Enclosing the natural occupation numbers of 2,2′-bithiophene

2,2′-Bithiophene, C₈H₆S₂, has the SMILES c1csc(-c2cccs2)c1, whose order numbers its heavy atoms. It is held planar, with these (y, z) in Å and their images under (y, z) → (−y, −z): C1 (0.79, 2.93), C2 (−0.57, 3.13), S3 (−1.41, 1.66), C4 (0.02, 0.72), C6 (−1.13, −1.55). Hydrogens lie on the outer bisectors, with C–H = 1.09 Å. Ĥ is the Coulomb Hamiltonian of 8 of its 12 valence π electrons (78 electrons in all are frozen) in 8 orbitals: π₃² π₄² π₅² π₆² of Hartree–Fock (RHF) in 6-31G, and the 4 virtual π combinations closest to the STO-3G space. Its rounded integrals define a finite-basis problem, not the continuum one. Energies are in mEh, with totals counted from E(RHF) = −1101.212 Eh. The Fock levels are π₃ −384 (20% each on C2 and C8), π₄ −358 (26% each on S3 and S9), π₅ −350 (26% each on S3 and S9), π₆ −281 (18% each on C2 and C8), π₇ 145, π₈ 255 (18% each on C2 and C8), π₉ 324 (22% each on C1 and C7) and π₁₀ 384 (20% each on C4 and C5). Percentages are uncertified weights of orbitals on atoms and, below, of vectors in excitations i → a of the RHF determinant (only the largest are listed).

ψ is the lowest of 900 ¹Ag states (in C₂h), and n₁ ≥ … ≥ n₈ are the eigenvalues of its spin-summed one-electron density matrix. Given sharp floors L under its energy and β under the next level, bound them from the energies E and occupations of trial states φ: the normalized Møller–Plesset wavefunctions through a given order. Bounds are rounded outwards. Widths are taken from the printed bounds; other table entries, intermediate steps and diagnostics use unrounded values.

As an exception, sums of occupations come from their rounded bounds. The margin (±) from Weyl's inequality is rounded up.

The second ¹Ag level (27% π₅ → π₇), rounded down, is β = 228. A verified Cholesky factorization of Ĥ − β plus a rank-one term proves that only ψ lies below it (this step needs the whole matrix, and is not timed below). A converged Temple bound gives L ≈ −60.1542. By Eckart, the angle between φ and ψ has sin²θ ≤ (E − L)/(β − L). Half of any orbital's occupation is a probability, sin²α, and no measurement separates two states by more than their angle, so α moves by at most θ. By min–max this holds for each n_k.

Order 2 lies 1.9863 above L, so θ ≤ arcsin √(1.9863/288.154) ≈ 0.08313. Its n₅ = 0.0474 has α = 0.1546, so ψ's lies between 2 sin²(0.1546 − θ) and 2 sin²(0.1546 + θ), in [0.010, 0.111]. Its n₄ = 1.9527 has α = 1.4164, so ψ's lies between 2 sin²(1.4164 − θ) and 2 sin²(1.4164 + θ), in [1.889, 1.990]. Weyl's inequality with the trace distance gives only n₅ = 0.0474 ± 0.167, which does not even prove it positive. The last column divides by the uncertified true n₅ = 0.0712.
φ | dimension | ms to find φ | E − L | θ ≤ | true θ (uncertified) | n₄ of φ | of ψ | n₅ of φ | of ψ | width/n₅
RHF | 1 | <0.1 | 60.2 | 0.475 | 0.29 | 2 | [1.582, 2] | 0 | [0, 0.418] | 5.9
order 1 | 81 | 0.8 | 9.01 | 0.178 | 0.12 | 1.9738 | [1.833, 2] | 0.0258 | [0, 0.166] | 2.3
order 2 | 611 | 1 | 1.99 | 0.0832 | 0.057 | 1.9527 | [1.889, 1.990] | 0.0474 | [0.010, 0.111] | 1.4
order 3 | 891 | 2 | 0.490 | 0.0413 | 0.029 | 1.9414 | [1.910, 1.967] | 0.0592 | [0.034, 0.091] | 0.80
order 4 | 900 | 2 | 0.127 | 0.0210 | 0.015 | 1.9357 | [1.920, 1.950] | 0.0652 | [0.051, 0.081] | 0.42
order 6 | 900 | 3 | 0.00981 | 0.00584 | 0.0045 | 1.9315 | [1.9271, 1.9357] | 0.0697 | [0.0655, 0.0741] | 0.12
order 8 | 900 | 3 | 0.000946 | 0.00182 | 0.0015 | 1.9304 | [1.9291, 1.9318] | 0.0708 | [0.0694, 0.0722] | 0.039

With order 8's θ ≤ 0.00182:
occupation | φ's natural orbital | in φ | α | in ψ
n₁ | 92% π₅ | 1.9780 | 1.4658 | [1.9772, 1.9788]
n₂ | 99% π₄ | 1.9750 | 1.4588 | [1.9741, 1.9759]
n₃ | 92% π₃ | 1.9545 | 1.4194 | [1.9534, 1.9556]
n₄ | 99% π₆ | 1.9304 | 1.3832 | [1.9291, 1.9318]
n₅ | 100% π₇ | 0.0708 | 0.1893 | [0.0694, 0.0722]
n₆ | 99% π₈ | 0.0464 | 0.1530 | [0.0453, 0.0476]
n₇ | 100% π₉ | 0.0262 | 0.1147 | [0.0253, 0.0271]
n₈ | 99% π₁₀ | 0.0185 | 0.0964 | [0.0178, 0.0193]

The weak occupations, from n₅ on, add up to [0.1578, 0.1662], while 8 less the others gives [0.1579, 0.1662]. Between 0.02 and 1.98, a common rule for choosing active orbitals, lie n₁ to n₇, and provably no others. Lowering L by 0.1 would widen n₅ to [0.057, 0.086], by 1 to [0.033, 0.121] and by 10 to [0, 0.267].